LiH₄⁶⁺ as a regular pentagon: a lower bound from the local energy of a combination of Slater functions

An electron moves around these fixed nuclei, with positions (x, y, z) in bohr:
  1: charge 3 at (0.082, 0, 0)
  2: charge 1 at (−0.27, 0.485, 0)
  3: charge 1 at (−0.841, 0.3, 0)
  4: charge 1 at (−0.841, −0.3, 0)
  5: charge 1 at (−0.27, −0.485, 0)
E is the ground-state energy. In atomic units, without the constant repulsion between the nuclei, H = −∇²/2 + V, where V is the sum over the nuclei of −(charge)/(distance from the nucleus). Write Δ for ∇².
A variational calculation with many Gaussians gives E ≈ −10.030 (computed). The task is to prove a lower bound without a basis set.

Terms that are alike share a coefficient, and are written as sums:
  Σ is over all the nuclei
  Σ_A is over nucleus 1
  Σ_C is over nuclei 3 and 4
  Σ_K is over the pairs (1, 2) and (1, 5), 0.60 apart
  Σ_L is over the pairs (2, 3) and (5, 4), 0.60 apart
  Σ_M is over the pair (3, 4), 0.60 apart
Inside a sum, a is the electron's distance from the first nucleus and b from the second. So |∇a| = 1 and Δa = 2/a, and c = ∇a·∇b is the cosine of the angle between the directions to the two nuclei. Also r² = x² + y² + z².

For a positive function P, which may have cusps but no kink across a surface, the local energy of φ = P is
  W = Hφ/φ = V − ΔP/(2P).
For any state ψ, integration by parts gives ⟨ψ|H − W|ψ⟩ = ∫|∇ψ − ψ∇φ/φ|²/2 ≥ 0, so E ≥ inf W (Barta's inequality). If P is a linear combination of fixed functions, W ≥ a given bound is one linear constraint on the coefficients for each point, so the best bound comes from linear programs, and needs no integrals. Only a few constraints are active. Adding a multiple of f to P changes W at the rate ((V − W)f − Δf/2)/P. The sum of these rates, weighted by the active constraints' Lagrange multipliers, is the rate at which the best bound starts to change, so it gives the coefficient's sign. The exception is an f that outgrows P far away, as a negative coefficient would then make P negative. Limits are for ε → 0⁺. Where W diverges, the constraint is that its leading coefficient is not negative, and the rates are those of that coefficient. The rates use the printed coefficients. Multipliers and optimized values are only computed. The multipliers add up to 1, apart from those where W diverges, and negligible ones are left out. “Proved” means that P > 0 and W ≥ the bound were verified for all configurations by interval arithmetic on boxes, with 1/r as a coordinate far away, and with each pole bounded through its coefficient. Proved bounds are rounded down, and the gaps and their percentages come from the bounds and E as printed.

Far away, W tends to −k²/2 if P falls off as exp(−kr), so the bound can only approach E if k ≤ √(−2E) ≈ 4.48. Start with equal orbitals on all the nuclei, P = Σ(exp(−3.9a)). At a nucleus, W has a pole with coefficient 3.9/P minus the charge. For one nucleus of each kind:
  nucleus 1: P ≈ 1.239, coefficient 0.148
  nucleus 2: P ≈ 1.238, coefficient 2.150
  nucleus 3: P ≈ 1.238, coefficient 2.150
No pole is negative, and E ≥ −15.2 is proved, which leaves a gap of 5.2 to the computed E. W is lowest at (−0.12, 0, 0), 0.20 from nucleus 1, which is constraint (1).

Each new term comes from a scan of simple ones, with exponents and constants sized from the variational calculation. Every candidate in turn is added, with all the coefficients roughly optimized, and is set aside if that fails or makes them very large. One of the rest is picked by how close its bound comes to the computed E, with a penalty for a long formula. The other candidates shown are sampled afterwards, favouring those that gain, but leaving out any that beat it or nearly tie. Pairs of the candidates shown are tried too, though some may be skipped. A pair is kept only if it looks clearly better than those tried that include the term picked and have no tiny coefficient. The search also tries dropping a term that it added earlier. These tries are reported only when they are adopted.

Round 1. About 100 candidates are tried for a term βf, including these:
  f = Σ_M(exp(−0.78a − 3.12b) + exp(−3.12a − 0.78b)), Δf = Σ_M((−1.56/a − 6.24/b + 0.6084(17 + 8c)) exp(−0.78a − 3.12b) + (−6.24/a − 1.56/b + 0.6084(17 + 8c)) exp(−3.12a − 0.78b)).
  f = y² exp(−6√(0.5 + r²)), Δf = (2 + 36r²y²/(0.5 + r²) + 6r²y²/((0.5 + r²)√(0.5 + r²)) − 42y²/√(0.5 + r²)) exp(−6√(0.5 + r²)).
  f = Σ_K(a exp(−3.9b)), Δf = Σ_K((2/a − 7.8a/b + 15.21a − 7.8c) exp(−3.9b)). It outgrows P far away, so β ≥ 0.
  f = Σ_K(exp(−3.12a − 0.78b)), Δf = Σ_K((−6.24/a − 1.56/b + 0.6084(17 + 8c)) exp(−3.12a − 0.78b)).
  f = y² exp(−6√(0.2 + r²)), Δf = (2 + 36r²y²/(0.2 + r²) + 6r²y²/((0.2 + r²)√(0.2 + r²)) − 42y²/√(0.2 + r²)) exp(−6√(0.2 + r²)).
  f = Σ_A(exp(−3.9a)), Δf = Σ_A((15.21 − 7.8/a) exp(−3.9a)).
  f = Σ_K(b exp(−3.9a)), Δf = Σ_K((2/b − 7.8b/a + 15.21b − 7.8c) exp(−3.9a)). It outgrows P far away, so β ≥ 0.
With all the coefficients optimized again:
  f | rate at (1) | best β | bound
  Σ_M(exp(−0.78a − 3.12b) + exp(−3.12a − 0.78b)) | −0.93 | −0.58 | −14.6
  y² exp(−6√(0.5 + r²)) | −0.016 | −55 | −14.3
  Σ_K(a exp(−3.9b)) | −2.5 | no gain (meaning under about 1% of what is left to gain)
  Σ_K(exp(−3.12a − 0.78b)) | 5.5 | 3.8 | −12.9
  y² exp(−6√(0.2 + r²)) | −0.075 | −14 | −14.4
  Σ_A(exp(−3.9a)) | 3.0 | 5.2 | −13.7
  Σ_K(b exp(−3.9a)) | −0.34 | no gain
Keep Σ_K(exp(−3.12a − 0.78b)), so that P = Σ(exp(−3.9a)) + β Σ_K(exp(−3.12a − 0.78b)).
With β = 4, E ≥ −12.9 is proved, which leaves a gap of 2.9.
At the optimum, the active constraint is:
  (1) (−0.52, 0, 0), 0.44 from nuclei 3 and 4: multiplier 1

Round 2. About 100 candidates are tried for a term γf, including these:
  f = Σ_L(exp(−5a − 5b)), Δf = Σ_L((−10/a − 10/b + 50 + 50c) exp(−5a − 5b)).
  f = Σ_K(b² exp(−3.9a)), Δf = Σ_K((6 − 7.8b²/a + 15.21b² − 15.6bc) exp(−3.9a)). It outgrows P far away, so γ ≥ 0.
  f = Σ_L(exp(−1.95a − 3.9b)), Δf = Σ_L((−3.9/a − 7.8/b + 3.8025(5 + 4c)) exp(−1.95a − 3.9b)).
  f = x² exp(−6√(0.5 + r²)), Δf = (2 + 36r²x²/(0.5 + r²) + 6r²x²/((0.5 + r²)√(0.5 + r²)) − 42x²/√(0.5 + r²)) exp(−6√(0.5 + r²)).
With all the coefficients optimized again:
  f | rate at (1) | best γ | bound
  Σ_L(exp(−5a − 5b)) | −0.11 | −1.3 | −12.71
  Σ_K(b² exp(−3.9a)) | −0.19 | no gain
  Σ_L(exp(−1.95a − 3.9b)) | 0.045 | 15 | −12.72
  x² exp(−6√(0.5 + r²)) | 0.012 | 350 | −11.13
Keep x² exp(−6√(0.5 + r²)), so that P = Σ(exp(−3.9a)) + β Σ_K(exp(−3.12a − 0.78b)) + γx² exp(−6√(0.5 + r²)).
With γ = 400 and β = 10, E ≥ −11.13 is proved, which leaves a gap of 1.1.
At the optimum, the active constraints are:
  (1) (−0.08, 0, 0.47), 0.50 from nucleus 1: multiplier 0.61
  (2) (−0.54, 0.29, 0), 0.30 from nucleus 3: multiplier 0.39

Round 3. About 100 candidates are tried for a term δf, including these:
  f = Σ_M(ab exp(−1.95a − 1.95b)), Δf = Σ_M((2a/b + 2b/a − 3.9a(2 + c) − 3.9b(2 + c) + 2c + 7.605ab(1 + c)) exp(−1.95a − 1.95b)). It outgrows P far away, so δ ≥ 0.
  f = Σ_K((a + b)² exp(−1.95a − 1.95b)), Δf = Σ_K((4(a + b)/a − 3.9(a + b)²/a + 4(a + b)/b − 3.9(a + b)²/b + 4(1 + c) − 15.6(1 + c)(a + b) + 7.605(1 + c)(a + b)²) exp(−1.95a − 1.95b)). It outgrows P far away, so δ ≥ 0.
  f = Σ_K(ab exp(−3a − 3b)), Δf = Σ_K((2a/b + 2b/a − 6a(2 + c) − 6b(2 + c) + 2c + 18ab(1 + c)) exp(−3a − 3b)).
  f = Σ_K(a exp(−3.9b)). It outgrows P far away, so δ ≥ 0.
With all the coefficients optimized again:
  f | rates at (1), (2) | weighted sum | best δ | bound
  Σ_M(ab exp(−1.95a − 1.95b)) | 0.014, −0.0035 | 0.0072 | 2.7 | −11.12
  Σ_K((a + b)² exp(−1.95a − 1.95b)) | 0.31, 0.036 | 0.20 | 0.70 | −11.05
  Σ_K(ab exp(−3a − 3b)) | 0.033, 0.015 | 0.026 | 6.9 | −10.94
  Σ_K(a exp(−3.9b)) | −0.039, 0.14 | 0.031 | no gain
Keep Σ_K(ab exp(−3a − 3b)), so that P = Σ(exp(−3.9a)) + β Σ_K(exp(−3.12a − 0.78b)) + γx² exp(−6√(0.5 + r²)) + δ Σ_K(ab exp(−3a − 3b)).
With δ = 7, γ = 400 and β = 9.5, E ≥ −10.96 is proved, which leaves a gap of 0.93.

Round 4. So far k = 3.9. Try other values in P = Σ(exp(−ka)) + β Σ_K(exp(−0.8ka − 0.2kb)) + γx² exp(−6√(0.5 + r²)) + δ Σ_K(ab exp(−3a − 3b)), optimizing the coefficients for each:
  k = 3.2: set aside (meaning that the optimization failed, or made a coefficient far larger)
  k = 3.5: −11.10
  k = 3.8: −10.97
  k = 3.9: −10.94
  k = 4.2: −11.00
  k = 4.4: −11.54
So k stays at 3.9.

Round 5. About 100 candidates are tried for a term ηf, including these:
  f = x exp(−6√(0.2 + r²)), Δf = (36r²x/(0.2 + r²) + 6r²x/((0.2 + r²)√(0.2 + r²)) − 30x/√(0.2 + r²)) exp(−6√(0.2 + r²)).
  f = Σ_K(exp(−1.95a − 1.95b)/(a + b)), Δf = Σ_K((−3.9/(a(a + b)) − 3.9/(b(a + b)) + 7.605(1 + c)/(a + b) − 2/(a(a + b)²) − 2/(b(a + b)²) + 7.8(1 + c)/(a + b)² + 4(1 + c)/(a + b)³) exp(−1.95a − 1.95b)).
  f = Σ_L(exp(−3.9a)/(0.5 + b)), Δf = Σ_L((−7.8/(a(0.5 + b)) + 15.21/(0.5 + b) − 2/(b(0.5 + b)²) + 7.8c/(0.5 + b)² + 2/(0.5 + b)³) exp(−3.9a)).
  f = x exp(−6√(0.5 + r²)), Δf = (36r²x/(0.5 + r²) + 6r²x/((0.5 + r²)√(0.5 + r²)) − 30x/√(0.5 + r²)) exp(−6√(0.5 + r²)).
  f = Σ_A(a³ exp(−3.9a)), Δf = Σ_A((12a − 31.2a² + 15.21a³) exp(−3.9a)). It outgrows P far away, so η ≥ 0.
  f = x exp(−3.9√(0.5 + r²))/(0.5 + r²), Δf = (−19.5x/((0.5 + r²)√(0.5 + r²)) − 10x/(0.5 + r²)² + 15.21r²x/(0.5 + r²)² + 19.5r²x/((0.5 + r²)²√(0.5 + r²)) + 8r²x/(0.5 + r²)³) exp(−3.9√(0.5 + r²)).
With all the coefficients optimized again:
  f | best η | bound
  x exp(−6√(0.2 + r²)) | −19 | −10.84
  Σ_K(exp(−1.95a − 1.95b)/(a + b)) | −0.17 | −10.91
  Σ_L(exp(−3.9a)/(0.5 + b)) | 0.055 | −10.93
  x exp(−6√(0.5 + r²)) | −97 | −10.78
  Σ_A(a³ exp(−3.9a)) | no gain
  x exp(−3.9√(0.5 + r²))/(0.5 + r²) | −11 | −10.79
Keep x exp(−6√(0.5 + r²)), so that P = Σ(exp(−3.9a)) + β Σ_K(exp(−3.12a − 0.78b)) + γx² exp(−6√(0.5 + r²)) + δ Σ_K(ab exp(−3a − 3b)) + ηx exp(−6√(0.5 + r²)).
With η = −100, δ = 8, γ = 300 and β = 7.9, E ≥ −10.8 is proved, which leaves a gap of 0.77.
At the optimum, the active constraints are:
  (1) (0.06, 0, 0.42), 0.42 from nucleus 1: multiplier 0.59
  (2) (−0.71, 0, 0), 0.33 from nuclei 3 and 4: multiplier 0.41
  (3) (0.082 + ε, 0, 0), on nucleus 1: the coefficient of 1/ε in W, multiplier 0.94

Round 6. About 100 candidates are tried for a term ζf, including these:
  f = Σ_M(b exp(−3.9a) + a exp(−3.9b)), Δf = Σ_M((2/b − 7.8b/a + 15.21b − 7.8c) exp(−3.9a) + (2/a − 7.8a/b + 15.21a − 7.8c) exp(−3.9b)). It outgrows P far away, so ζ ≥ 0.
  f = Σ_L(exp(−1.95a − 1.95b)), Δf = Σ_L((−3.9/a − 3.9/b + 7.605(1 + c)) exp(−1.95a − 1.95b)).
  f = Σ_C(a² exp(−10a)), Δf = Σ_C((6 − 60a + 100a²) exp(−10a)).
  f = Σ_L((a + b) exp(−1.95a − 1.95b)), Δf = Σ_L((2/a − 3.9(a + b)/a + 2/b − 3.9(a + b)/b − 7.8(1 + c) + 7.605(1 + c)(a + b)) exp(−1.95a − 1.95b)). It outgrows P far away, so ζ ≥ 0.
With all the coefficients optimized again:
  f | rates at (1), (2), (3) | weighted sum | best ζ | bound
  Σ_M(b exp(−3.9a) + a exp(−3.9b)) | −0.034, −1.3, −0.012 | −0.56 | no gain
  Σ_L(exp(−1.95a − 1.95b)) | −0.0764, 0.187, −0.0255 | 0.0076 | 7.6 | −10.77
  Σ_C(a² exp(−10a)) | −0.00057, 0.042, −0.000031 | 0.017 | 22 | −10.61
  Σ_L((a + b) exp(−1.95a − 1.95b)) | −0.028, 0.31, −0.040 | 0.073 | 0.38 | −10.75
Keep Σ_C(a² exp(−10a)), so that P = Σ(exp(−3.9a)) + β Σ_K(exp(−3.12a − 0.78b)) + γx² exp(−6√(0.5 + r²)) + δ Σ_K(ab exp(−3a − 3b)) + ηx exp(−6√(0.5 + r²)) + ζ Σ_C(a² exp(−10a)).
With ζ = 20, η = −100, δ = 7.5, γ = 180 and β = 6.9, E ≥ −10.63 is proved, which leaves a gap of 0.60.

So far, P = Σ(exp(−3.9a)) + 6.9 Σ_K(exp(−3.12a − 0.78b)) + 180x² exp(−6√(0.5 + r²)) + 7.5 Σ_K(ab exp(−3a − 3b)) − 100x exp(−6√(0.5 + r²)) + 20 Σ_C(a² exp(−10a))
gives E ≥ −10.63. The gap is 6.0% of the binding energy, −E.

The search went further. Those steps are left out, as each gained little or was not proved, but they did lead to a better bound. The best one proved is E ≥ −10.54, which leaves a gap of 0.51, and comes from
  P = Σ(exp(−3.9a)) + 8.11 Σ_K(exp(−3.12a − 0.78b)) + 180x² exp(−6√(0.5 + r²)) + 3 Σ_K(ab exp(−3a − 3b)) − 140x exp(−6√(0.5 + r²)) + 20 Σ_C(a² exp(−10a)) − 2.2 Σ_K(exp(−3.9a − 1.95b)).